Raising a lower bound with batches of operators: two O–O σ bonds and two lone pairs of trioxidane with its O1–O2 and O2–O3 bonds stretched to 2.10 Å

Trioxidane (H₂O₃, SMILES OOO, with its heavy atoms numbered from the left), with its O1–O2 and O2–O3 bonds stretched from 1.39 to 2.10 Å. We keep 8 electrons in 6 atom-centred combinations of RHF/6-31G orbitals, and freeze the other 18. They are 1 = sp(O1), 2 = p(O1), 3 = p(O1→O2), 4 = p(O2→O1), 5 = p(O2→O3), 6 = p(O3→O2).

Let a_p and b_p remove an up and a down electron from orbital p, and E_pq = a_p†a_q + b_p†b_q. Then H = Σ h_pq E_pq + ½ Σ (pq|rs) (E_pq E_rs − δ_qr E_ps) is defined by these rounded integrals, with h_pq = h_qp and (pq|rs) = (qp|rs) = (rs|pq). Any others are set to zero. That can drop small repulsion integrals, apart from their mean field, which we add to h. With that and the rounding, this H is only a model of the active space. Energies are in millihartree.
h11 = −4530, h22 = −4038, h33 = −4087, h44 = −2990, h55 = −2880, h66 = −1977, h12 = 8, h13 = −161, h14 = −28, h15 = 4, h16 = −4, h23 = 3, h25 = −3, h34 = −14, h35 = −2, h36 = −5, h45 = −21, h46 = −13, h56 = −67
(11|11) = 892, (11|22) = 749, (11|33) = 739, (11|44) = 268, (11|55) = 239, (11|66) = 156, (22|22) = 795, (22|33) = 711, (22|44) = 266, (22|55) = 239, (22|66) = 158, (33|33) = 790, (33|44) = 300, (33|55) = 263, (33|66) = 164, (44|44) = 801, (44|55) = 714, (44|66) = 263, (55|55) = 802, (55|66) = 300, (66|66) = 791
(12|12) = 123, (13|13) = 118, (23|23) = 41, (34|34) = 6, (45|45) = 43, (56|56) = 6
(11|13) = −10, (11|14) = 2, (11|25) = 5, (11|34) = −16, (11|46) = 2, (22|13) = 7, (22|14) = 2, (22|25) = 5, (22|34) = −14, (22|46) = 2, (33|13) = 28, (33|14) = 3, (33|25) = 3, (33|34) = −13, (33|46) = 2, (44|13) = 41, (44|14) = −13, (44|15) = 2, (44|25) = 2, (44|34) = −12, (44|35) = 2, (44|45) = 3, (44|46) = 4, (44|56) = −14, (55|13) = 32, (55|14) = −13, (55|15) = 2, (55|25) = 4, (55|34) = −13, (55|35) = 3, (55|45) = 3, (55|46) = 3, (55|56) = −12, (66|12) = −7, (66|13) = 12, (66|14) = −2, (66|16) = −2, (66|23) = −3, (66|24) = −2, (66|35) = 2, (66|56) = −13
(12|23) = 11, (12|35) = −2, (12|45) = −3, (13|14) = −5, (13|34) = 6, (23|45) = −2

E₀ is the lowest energy of this finite-basis H for 8 electrons with total spin 0. ⟨H⟩ is linear in the moments γ_pq = ⟨E_pq⟩ and Γ(pq|rs) = ⟨E_pq E_rs⟩ − δ_qr γ_ps, the spin-free one- and two-electron reduced density matrices (RDMs). As H is real, we can take the state to be real, with γ_pq = γ_qp and Γ(pq|rs) = Γ(rs|pq) = Γ(qp|sr). Minimizing ⟨H⟩ over all values of the moments that meet a chosen set of necessary conditions is a semidefinite program, and gives a lower bound (the variational 2-RDM method, or bootstrap).

Our operators are the excitations E_pq, the triplet excitations M_pq = √6 b_p†a_q, the singlet pairs S_pq = b_q a_p + b_p a_q, the triplet pairs T_pq = √6 a_q a_p, the hole pairs S† and T†, and c_p = √2 a_p and c†. The square roots only clear fractions. Averaging a state over all directions of its spin leaves γ and Γ unchanged, so we always do so, for trial states too. Then γ and Γ determine the averages of our operators' products.

The N-representability conditions that we impose are:
- Sum rules, two for the number of electrons and one for the total spin: Σ γ_pp = 8, Σ_r Γ(pq|rr) = 7γ_pq and Σ_r Γ(pr|rq) = −2γ_pq.
- Box bounds: 0 ≤ γ_pp ≤ 2, 0 ≤ Γ(pp|qq) ≤ 4, and any other γ is within ±1 and Γ within ±2.
- ⟨A†A⟩ ≥ 0 for each single operator A above.
- The square O†O has ⟨O†O⟩ ≥ 0 for every real combination O of the operators in a chosen basis, so that their moment matrix ⟨A†B⟩ is positive semidefinite. It has a block for each type of operator, and the constant 1 counts as type E. Complete blocks give the P (S, T), Q (S†, T†) and G (E, M) conditions.

This H is small enough to diagonalize, so we do that first. To make a trial state, we take the main kets of the exact lowest state, and optimize and round their amplitudes. This trial state, which we don't normalize, gives an upper bound. In its kets, pq creates the singlet pair a_p†b_q† + a_q†b_p†, and pp creates a_p†b_p†.
ψ = 100|11 22 34 56⟩ + 32|11 22 34 55⟩ + 32|11 22 44 56⟩ + 27|11 22 34 66⟩ + 26|11 22 33 56⟩ + 24|11 22 36 45⟩ + 14|11 22 33 55⟩ + 14|11 22 44 66⟩ + 10|11 22 44 55⟩ − 9|14 22 33 56⟩ + 8|11 26 33 55⟩ + 5|11 22 33 66⟩ + 5|11 26 34 55⟩ − 4|11 22 36 44⟩ − 4|13 22 44 56⟩ − 3|11 22 36 55⟩ − 3|14 22 33 66⟩ − 3|16 22 33 45⟩ − 3|22 33 44 56⟩ − 2|11 25 34 66⟩ − 2|15 22 36 44⟩ − |13 22 44 55⟩
Its energy is U ≈ −17388.324, and its correlation energy, counted from the determinant of its most occupied natural orbitals, is 259. The orbitals hold 1.99, 1.99, 0.99, 1.02, 1.02 and 0.98 electrons, each rounded separately. By the gap we mean U minus the lower bound, and by a gain or loss a rise or fall of the lower bound. We also solve with complete blocks beforehand, and use that bound and E₀ to judge our progress and decide when to stop.

We start from 93 operators, and add 8 by a quick search that, after each solve, takes the candidate with the highest estimated gain per operator. That gives this basis:
Complete blocks: c, c†
Block E: all but E21, E23, E26, E32, E41, E45, E46, E52, E54, E62 and E64
Block M: all but M12, M14, M21, M23, M25, M26, M32, M34, M41, M43, M45, M46, M52, M54, M62 and M64
Block S: all but S12, S14, S23, S25, S26 and S34
Block S†: all but S12†, S14†, S23†, S25†, S26†, S34† and S46†
Block T: T13, T15, T16, T24, T35, T36, T56
Block T†: T13†, T15†, T16†, T24†, T35†, T36†, T56†
The bound is then −17446.6.

For a large molecule, one solve for each operator is too slow, so here we add batches of up to 5. A candidate is an operator or small group that would give its block a negative eigenvalue at the minimizer, and its square is that of the lowest eigenvector. In each round we shortlist up to 80 candidates, by cheap estimates that use ψ. Choices are made before rounding, and ties or very near ties are broken arbitrarily. Gains, losses and computed bounds follow from the rounded gaps, so a very small gain or loss shows as zero. Moments, matrix entries, weights and other diagnostics are each rounded from unrounded values, so they can disagree in the last digits, or show as zero when small. Numbers are computed in floating point unless they are called proved. Proved bounds are rounded outwards, and the windows between them come from the printed numbers, as do percentages. By the minimizer we mean the optimal moments, taken near their analytic centre if they aren't unique.

If a square averages to −v at the minimizer, forcing it up to zero should raise the bound by about kv²/2, where k is its stiffness. A new operator often gains more than that, since it allows other squares too. One extra solve gives the stiffness of every square: 1/k = gᵀ(∇²Φ)⁻¹g, where g is the gradient of that average with respect to the independent moments, and Φ = −μ Σ log det is the interior-point solver's barrier, summed over the blocks and scalar inequalities, at the central path's point with μ = gap/200.

Candidates can overlap, if they push the minimizer the same way. With C_ij = g_iᵀ(∇²Φ)⁻¹g_j, the overlap of two is C_ij/√(C_ii C_jj), and a batch's joint estimate is the maximum of w·v − wᵀCw/2 over weights w ≥ 0. We fill batches in several ways: by violation per operator, by estimate per operator, by whatever adds most to the joint estimate per operator, and by estimate within each of the two most promising blocks, if that gives a full batch that is new. To offset the factors √6, we divide the violations in blocks M, T and T† by 3 before comparing them. We then solve again for each batch and keep the best. The gains of single candidates and pairs are shown only for comparison, and the pairs are mostly those with the lowest and highest overlaps.

The dual solution is a certificate: it writes ⟨H⟩ as the bound plus nonnegative terms, such as weighted squares. A term's slack is its value in ψ, so the slacks add up to the gap and show where the bound, or ψ, falls short. In a tight certificate, an operator's square can therefore have a large weight only if the operator nearly annihilates ψ. A certificate's split into squares isn't unique, so squares that we quote in different places can come from different splits.

Round 1. The gap is 58.3.
Slack in each block or other part of the certificate, leaving out any that rounds to zero: box bounds 16, single operators 2, E 13, M 3, S 4, S† 11, c† 9.
The off-diagonal moments that lower the minimizer's energy most, relative to ψ, are Γ(13|31) = −1.25 (−0.98 in ψ; coefficient 118 in ⟨H⟩, counting every term with this moment), Γ(23|66) = 2 (0.00 in ψ; coefficient −6 in ⟨H⟩) and Γ(46|55) = −2 (−0.01 in ψ; coefficient 6 in ⟨H⟩).
The candidates in any of the batches:
add | lowest eigenvector of the enlarged matrix | eigenvalue −v | eigenvector's square in ψ | k | kv²/2 | gain
E23 | 0.7 E23 − 0.6 E66 + 0.2 E44 + 0.2 E55 + … | −2.3 | 0.06 | 2.8 | 7.4 | 11.9
E26 | 0.7 E26 + 0.6 E24 − 0.1 E36 + 0.1 E35 + … | −2.1 | 0.12 | 1.3 | 2.9 | 4.8
E32 | 0.7 E32 − 0.7 E66 + 0.2 E44 + 0.2 E55 + … | −2.1 | 0.40 | 3.4 | 7.5 | 12.9
E46 | 0.7 E55 + 0.6 E46 − 0.2 E22 − 0.2 E11 + … | −1.8 | 0.32 | 3.5 | 5.7 | 5.0
E52 | 0.7 E55 + 0.6 E52 − 0.3 E22 − 0.2 E56 + … | −0.62 | 0.36 | 25 | 4.8 | 9.7
E64 | 0.7 E55 + 0.6 E64 + 0.2 E24 − 0.2 E22 + … | −1.8 | 0.36 | 2.4 | 3.9 | 3.6
M26 | 0.7 M26 + 0.6 M36 − 0.2 M44 + 0.1 M66 + … | −4.1 | 0.70 | 0.18 | 1.5 | 3.3
S26 | 0.7 S26 − 0.6 S36 + 0.3 S24 − 0.2 S66 + … | −2.7 | 0.62 | 0.27 | 1.0 | 0.1
S26† | 0.7 S26† − 0.6 S36† + 0.3 S24† + 0.1 S55† + … | −3.1 | 0.10 | 0.30 | 1.4 | 0.6
T26 | 0.6 T26 + 0.6 T56 − 0.4 T24 − 0.3 T36 + … | −1.1 | 1.6 | 0.32 | 0.2 | 0.0
T45 | 0.8 T56 − 0.6 T45 + 0.1 T35 + 0.09 T24 + … | −3.2 | 0.67 | 1.5 | 7.7 | 3.6
T45† | 0.7 T56† − 0.6 T45† − 0.2 T24† − 0.1 T35† + … | −3.1 | 0.57 | 1.3 | 6.2 | 7.6
Some pairs of them:
one | other | overlap | gain from both
E46 | E64 | 0.92 | 5.2
S26 | S26† | 0.92 | 2.1
S26† | T26 | −0.55 | 10.9
The batches:
filled by | candidates | sum of estimates | joint estimate | gain
most violated | S26†; S26; E23; E32; E26 | 20.2 | 30 | 21.7
highest estimates | E32; E23; T45; T45†; E46 | 34.5 | 20 | 24.8
best joint estimate | E32; M26; T45; E23; T26 | 24.3 | 34 | 22.8
block E only | E32; E23; E46; E52; E64 | 29.3 | 22 | 30.0
We keep E23, E32, E46, E52 and E64. The new certificate has E32 in the square of E12 + 0.23 E55 + 0.18 E32 − 0.43 + …, with weight 83.

Round 2. The gap is 28.26.
Terms with most slack, taking at most one from each block: the square of S44† + 0.97 S11† + 0.95 S33† + 0.53 S13† + … with weight 10 has 7; the square of E44 + 0.93 E66 + 0.92 E55 − 3.07 + … with weight 308 has 4.1.
Off the diagonal, the energy is lowered most by Γ(11|34) = 1.38 (1.13 in ψ; coefficient −32 in ⟨H⟩), Γ(34|55) = 0.74 (0.58 in ψ; coefficient −26 in ⟨H⟩), Γ(33|34) = 0.39 (0.26 in ψ; coefficient −26 in ⟨H⟩) and γ34 = 0.68 (0.57 in ψ; coefficient −28 in ⟨H⟩).
The candidates in any of the batches:
add | eigenvector | −v | in ψ | k | kv²/2 | gain
E26 | 0.7 E26 − 0.4 E56 − 0.3 E66 + 0.3 E44 + … | −0.39 | 0.094 | 0.84 | 0.06 | 0.52
E41 | 0.4 E14 − 0.4 E11 + 0.4 E13 − 0.2 E41 + … | −0.038 | 0.054 | 560 | 0.40 | 1.42
E45 | 0.7 E45 − 0.4 E23 − 0.4 E16 + 0.3 E35 + … | −0.25 | 0.072 | 2.2 | 0.07 | 1.11
M34, M43 | 0.6 M43 − 0.6 M34 + 0.3 M56 − 0.3 M65 + … | −1.0 | 0.06 | 1.7 | 0.85 | 7.11
S14 | 0.7 S36 + 0.5 S44 − 0.4 S35 − 0.09 S14 + … | −0.0044 | 0.19 | 4.8 | <0.01 | 0.00
S23 | 0.7 S45 − 0.4 S55 − 0.3 S35 − 0.2 S23 + … | −0.024 | 0.15 | 4.1 | <0.01 | 0.01
S25 | 0.7 S55 − 0.4 S45 + 0.3 S36 + 0.3 S25 + … | −0.044 | 0.12 | 2.0 | <0.01 | 0.00
S26 | 0.7 S55 − 0.4 S56 + 0.4 S66 + 0.2 S26 + … | −0.033 | 0.074 | 1.3 | <0.01 | 0.06
S34 | 0.6 S44 + 0.6 S33 − 0.4 S34 − 0.07 S45 + … | −0.43 | 0.017 | 18 | 1.7 | 3.70
S12† | 0.7 S12† + 0.5 S45† − 0.4 S24† + 0.2 S55† + … | −0.081 | 0.028 | 1.7 | 0.01 | 0.56
S23† | 0.7 S23† + 0.6 S24† + 0.2 S35† − 0.2 S15† + … | −0.16 | 0.041 | 6.8 | 0.09 | 0.45
S26† | 0.7 S26† − 0.5 S66† − 0.4 S56† − 0.3 S22† + … | −0.45 | 0.029 | 0.31 | 0.03 | 0.39
S34† | 0.7 S44† + 0.6 S33† + 0.4 S34† − 0.2 S11† + … | −0.40 | 0.005 | 28 | 2.2 | 6.11
S46† | 0.5 S46† − 0.4 S55† + 0.4 S36† − 0.3 S24† + … | −0.11 | 0.19 | 4.3 | 0.03 | 0.60
T26 | T56 + 0.3 T26 + … | −0.058 | 0.22 | 30 | 0.05 | 0.03
T34† | 0.8 T34† − 0.4 T13† + 0.3 T16† + 0.3 T56† + … | −0.032 | 0.061 | 0.35 | <0.01 | 0.13
Some pairs of them:
one | other | overlap | gain from both
E26 | S12† | 0.46 | 1.08
E26 | S26† | 0.62 | 0.70
S26 | S26† | −0.87 | 0.43
S34 | T26 | −0.04 | 3.77
The batches:
filled by | candidates | sum of estimates | joint estimate | gain
most violated | S26†; S34; S34†; E26; E45 | 4.06 | 9.5 | 9.54
highest estimates | S34†; S34; M34, M43; E41 | 5.15 | 9.4 | 10.49
best joint estimate | S34†; S34; T34†; E26; T26 | 4.01 | 10 | 8.33
block S† only | S34†; S23†; S26†; S46†; S12† | 2.36 | 2.7 | 10.48
block S only | S34; S25; S23; S26; S14 | 1.7 | 1.6 | 3.95
We keep E41, M34, M43, S34 and S34†.

Round 3. The gap is 17.77.
Slack by part: single operators 0.9, E 7.4, M 3.1, S 2.2, S† 3.6, T† 0.4, c† 0.2.
Terms with most slack: the square of E55 + 0.92 E44 + 0.9 E66 − 3.19 + … with weight 374 has 3.1; the square of S45† + 0.25 S35† + 0.2 S11† + 0.2 S55† + … with weight 21 has 2.4.
Off the diagonal, the energy is lowered most by Γ(13|31) = −1.04 (−0.98 in ψ; coefficient 118 in ⟨H⟩), Γ(45|54) = −0.87 (−0.79 in ψ; coefficient 43 in ⟨H⟩) and Γ(11|25) = −0.38 (−0.12 in ψ; coefficient 10 in ⟨H⟩).
The candidates in any of the batches:
add | eigenvector | −v | in ψ | k | kv²/2 | gain
E21 | 0.6 E21 − 0.3 E24 − 0.3 E66 + 0.3 E55 + … | −0.037 | 0.074 | 87 | 0.06 | 0.18
E26 | 0.7 E26 − 0.3 E56 + 0.3 E55 + 0.3 E33 + … | −0.73 | 0.067 | 0.49 | 0.13 | 0.70
E45 | 0.7 E45 − 0.5 E66 − 0.3 E23 − 0.2 E63 + … | −0.42 | 0.064 | 1.4 | 0.12 | 1.01
E54 | 0.7 E54 − 0.4 E66 − 0.2 E36 − 0.2 E32 + … | −0.41 | 0.10 | 1.7 | 0.14 | 2.01
E62 | 0.5 E62 + 0.4 E55 + 0.4 E52 − 0.4 E22 + … | −0.32 | 0.25 | 0.27 | 0.01 | 0.09
M25 | 0.7 M25 − 0.5 M65 + 0.3 M66 + 0.2 M56 + … | −1.2 | 0.07 | 0.028 | 0.02 | 0.62
S12† | 0.7 S12† + 0.7 S16† − 0.1 S36† − 0.07 S33† + … | −0.15 | 0.003 | 0.071 | <0.01 | 0.07
S23† | 0.7 S23† + 0.5 S36† + 0.3 S55† − 0.2 S22† + … | −0.28 | 0.036 | 0.11 | <0.01 | 0.12
S25† | 0.6 S25† + 0.4 S22† + 0.3 S66† + 0.3 S36† + … | −0.18 | 0.029 | 0.052 | <0.01 | 0.16
S26† | 0.7 S26† − 0.5 S66† − 0.4 S22† − 0.3 S56† + … | −0.72 | 0.016 | 0.60 | 0.16 | 0.62
S46† | 0.5 S46† − 0.5 S55† − 0.5 S24† + 0.3 S36† + … | −0.39 | 0.12 | 2.3 | 0.17 | 0.98
T26† | 0.7 T56† + 0.6 T26† − 0.4 T24† + 0.2 T35† + … | −0.20 | 0.059 | 6.6 | 0.13 | 0.17
Some pairs of them:
one | other | overlap | gain from both
E26 | S26† | 0.68 | 1.02
E26 | S46† | 0.55 | 1.81
E45 | E54 | −0.45 | 2.98
S26† | T26† | 0.09 | 0.74
The batches:
filled by | candidates | sum of estimates | joint estimate | gain
most violated | E26; S26†; E45; E54; M25 | 0.57 | 0.69 | 4.51
highest estimates | S46†; S26†; E54; E26; T26† | 0.73 | 0.52 | 4.00
best joint estimate | S46†; S26†; T26†; E54; E45 | 0.72 | 0.76 | 3.95
block E only | E54; E26; E45; E21; E62 | 0.46 | 0.66 | 3.93
block S† only | S46†; S26†; S23†; S25†; S12† | 0.33 | 0.31 | 2.98
We keep E26, E45, E54, M25 and S26†. To see why E45 and E35 go together, note that E45|11 22 33 56⟩ = −E35|11 22 34 56⟩. These kets have amplitudes 26 and 100 in ψ, so they cancel in E45 + 0.26 E35. Its square averages to 0.15 in ψ, against 0.24 for E45 alone. The new certificate has E45 in the square of E45 + 0.54 E66 + 0.29 E35 − 0.69 + …, with weight 19.

Round 4. The gap is 13.26.
Terms with most slack: the square of E55 + 0.93 E66 + 0.92 E44 − 3.15 + … with weight 342 has 2.6; the square of T34† with weight 12 has 1.1.
Off the diagonal, the energy is lowered most by Γ(13|31) = −1.016 (−0.982 in ψ; coefficient 118 in ⟨H⟩), Γ(11|25) = −0.33 (−0.12 in ψ; coefficient 10 in ⟨H⟩), Γ(45|54) = −0.83 (−0.79 in ψ; coefficient 43 in ⟨H⟩) and Γ(13|13) = −0.021 (−0.009 in ψ; coefficient 118 in ⟨H⟩).
The candidates in any of the batches:
add | eigenvector | −v | in ψ | k | kv²/2 | gain
M14 | 0.7 M14 − 0.5 M56 + 0.3 M13 − 0.2 M66 + … | −0.037 | 0.046 | 130 | 0.09 | 0.17
M23 | 0.8 M24 − 0.4 M23 + 0.3 M53 − 0.2 M15 + … | −0.040 | 0.067 | 35 | 0.03 | 0.10
M26 | 0.6 M26 − 0.4 M34 − 0.3 M44 + 0.3 M55 + … | −0.16 | 0.14 | 10 | 0.13 | 0.26
M54 | 0.9 M24 + 0.3 M53 − 0.2 M54 − 0.1 M43 + … | −0.067 | 0.067 | 77 | 0.17 | 0.34
M62 | 0.7 M65 + 0.6 M25 − 0.2 M13 + 0.1 M62 + … | −0.037 | 0.089 | 29 | 0.02 | 0.07
S25 | 0.6 S55 + 0.6 S44 − 0.3 S34 + 0.2 S25 + … | −0.030 | 0.035 | 95 | 0.04 | 0.08
S23† | 0.8 S23† − 0.5 S45† − 0.3 S66† + 0.2 S22† + … | −0.089 | 0.027 | 19 | 0.08 | 0.84
S25† | 0.5 S25† − 0.5 S22† − 0.4 S66† + 0.3 S26† + … | −0.042 | 0.0084 | 23 | 0.02 | 0.10
S46† | 0.6 S36† + 0.4 S45† + 0.4 S46† + 0.3 S24† + … | −0.079 | 0.038 | 48 | 0.15 | 0.53
T12† | 0.7 T12† − 0.6 T24† + 0.2 T35† − 0.2 T13† + … | −0.014 | 0.016 | 180 | 0.02 | 0.12
T23†, T45† | 0.8 T23† + 0.4 T24† + 0.2 T45† − 0.2 T56† + … | −0.087 | 0.061 | 48 | 0.18 | 0.56
T25† | 0.7 T56† − 0.6 T25† + 0.2 T13† − 0.2 T24† + … | −0.046 | 0.043 | 35 | 0.04 | 0.11
T34† | 0.7 T34† − 0.7 T56† + 0.04 T35† − 0.04 T15† + … | −0.076 | 0.087 | 62 | 0.18 | 0.28
Some pairs of them:
one | other | overlap | gain from both
M26 | T25† | 0.61 | 0.30
M54 | T23†, T45† | 0.05 | 0.64
M54 | T25† | −0.12 | 0.48
M62 | T25† | 0.59 | 0.15
The batches:
filled by | candidates | sum of estimates | joint estimate | gain
most violated | S23†; S46†; M26; S25†; S25 | 0.42 | 0.32 | 2.06
highest estimates | T34†; M54; S46†; M26; M14 | 0.72 | 0.58 | 1.47
best joint estimate | T34†; M54; S46†; T23†, T45† | 0.68 | 0.68 | 1.50
block T† only | T34†; T23†, T45†; T25†; T12† | 0.42 | 0.42 | 1.09
block M only | M54; M26; M14; M23; M62 | 0.44 | 0.40 | 0.90
We keep M26, S25, S23†, S25† and S46†. Since M26 puts an electron into the nearly full p(O1), it nearly annihilates ψ, and its square averages to only 0.0012 there. The new certificate has M26 in the square of M13 + 0.53 M26 + 0.5 M66 − 0.49 M25 + …, with weight 2.4.

Round 5. The gap is 11.20.
The candidates in any of the batches:
add | eigenvector | −v | in ψ | k | kv²/2 | gain
E62 | 0.7 E66 + 0.5 E13 − 0.3 E22 − 0.1 E62 + … | −0.013 | 0.019 | 430 | 0.04 | 0.34
M14 | 0.7 M14 + 0.5 M16 + 0.3 M34 − 0.2 M25 + … | −0.028 | 0.025 | 110 | 0.04 | 0.07
M23 | 0.8 M24 − 0.3 M34 − 0.3 M23 − 0.2 M56 + … | −0.022 | 0.041 | 100 | 0.02 | 0.06
M52 | 0.6 M34 − 0.3 M66 − 0.3 M26 − 0.1 M52 + … | −0.035 | 0.14 | 110 | 0.07 | 0.22
M54 | 0.9 M24 − 0.2 M34 + 0.2 M53 − 0.1 M54 + … | −0.023 | 0.024 | 170 | 0.04 | 0.09
M62 | 0.6 M65 + 0.6 M34 − 0.2 M66 + 0.1 M62 + … | −0.016 | 0.066 | 270 | 0.03 | 0.08
S26 | 0.9 S66 − 0.4 S56 + 0.2 S55 − 0.2 S26 + … | −0.017 | 0.019 | 410 | 0.06 | 0.17
S12† | 0.7 S12† − 0.5 S36† + 0.2 S55† − 0.2 S46† + … | −0.048 | 0.022 | 14 | 0.02 | 0.44
S14† | 0.7 S14† − 0.5 S16† − 0.3 S66† + 0.2 S22† + … | −0.016 | 0.0027 | 66 | 0.01 | 0.05
T12† | 0.8 T12† − 0.6 T24† + 0.2 T35† − 0.1 T15† + … | −0.013 | 0.023 | 240 | 0.02 | 0.10
T23† | 0.7 T23† − 0.5 T15† + 0.5 T24† − 0.1 T35† + … | −0.030 | 0.0067 | 110 | 0.05 | 0.15
T25† | 0.6 T25† − 0.5 T56† − 0.5 T13† + 0.4 T24† + … | −0.023 | 0.034 | 74 | 0.02 | 0.04
T34† | 0.7 T34† − 0.7 T56† + 0.1 T24† − 0.04 T15† + … | −0.080 | 0.085 | 38 | 0.12 | 0.16
T46† | 0.9 T24† − 0.3 T35† + 0.3 T16† + 0.1 T46† + … | −0.0091 | 0.063 | 420 | 0.02 | 0.04
Some pairs of them:
one | other | overlap | gain from both
E62 | S12† | 0.67 | 0.75
M23 | M54 | 0.52 | 0.12
M54 | T34† | −0.08 | 0.25
S12† | T12† | 0.14 | 0.51
The batches:
filled by | candidates | sum of estimates | joint estimate | gain
most violated | S12†; T34†; S26; S14†; E62 | 0.25 | 0.22 | 0.97
highest estimates | T34†; M52; S26; T23†; M54 | 0.34 | 0.29 | 0.61
best joint estimate | T34†; S26; M54; M14; T23† | 0.31 | 0.32 | 0.54
block T† only | T34†; T23†; T12†; T25†; T46† | 0.23 | 0.22 | 0.61
block M only | M52; M54; M14; M62; M23 | 0.20 | 0.13 | 0.43
We keep E62, S26, S12†, S14† and T34†.

With 25 operators added, the bound is −17398.55 and the gap is 10.23. We stop here, because little is left to gain in this way.

To judge what completing one block would gain, we can add up kv²/2 over the negative eigenvectors that it would have at the last minimizer:
block | lowest eigenvalue | Σ kv²/2 | gain
E | −0.0012 | <0.01 | 0.02
M | −0.031 | 0.11 | 0.35
S | −0.0035 | <0.01 | 0.02
T | 0.069 | 0 | 0.00
T† | −0.095 | 0.21 | 0.63
Completing every block, which gives all of P, Q and G, would leave a gap of 9.37. Adding the T1 and T2 conditions as well, ⟨O†O + OO†⟩ ≥ 0 for every cubic O, would leave 1.740.

The sum-of-squares certificate for the conditions that we chose, rounded to rational numbers and verified in exact arithmetic, proves E₀ ≥ −17398.56. These are some of its main squares:
weight | operator | slack
462 | E66 + 0.56 E55 + 0.47 E44 − 2.19 + … | 1.6
290 | E44 + 0.93 E55 + 0.23 E11 − 2.41 + … | 1.0
226 | S13† + 0.13 S33† + 0.08 S34† + 0.03 S14† + … | 0.02
83 | E14 − 0.12 E55 + 0.1 E34 + 0.16 + … | 0.1
17 | M56 + 0.44 M11 − 0.33 M15 + 0.28 M66 + … | 1.2
12 | S66 − 0.48 S56 + 0.44 S55 + 0.13 S44 + … | 0.1
The sum E55 + E66 counts the electrons in p(O2→O3) and p(O3→O2) together, and that number fluctuates much less than its parts: its variance is 0.0072 in ψ, against 0.10 for E66 alone.
Since S13† puts an electron into the nearly full sp(O1), it nearly annihilates ψ, and its square averages to only 0.0019 there.
Note that E14|14 22 33 56⟩ = E34|11 22 34 56⟩ and E14|16 22 33 45⟩ = −0.5 E34|11 22 34 56⟩. In ψ, |14 22 33 56⟩, |16 22 33 45⟩ and |11 22 34 56⟩ have amplitudes −9, −3 and 100, so they cancel in E14 + 0.075 E34. Its square averages to 0.0050 in ψ, against 0.014 for E14 alone.

With the trial state, we have proved −17398.56 ≤ E₀ ≤ −17388.32, a window of 10.24, or 4.0% of ψ's correlation energy. Our earlier diagonalization gave E₀ ≈ −17389.47, so the lower bound is off by 9.09 and the upper by 1.15.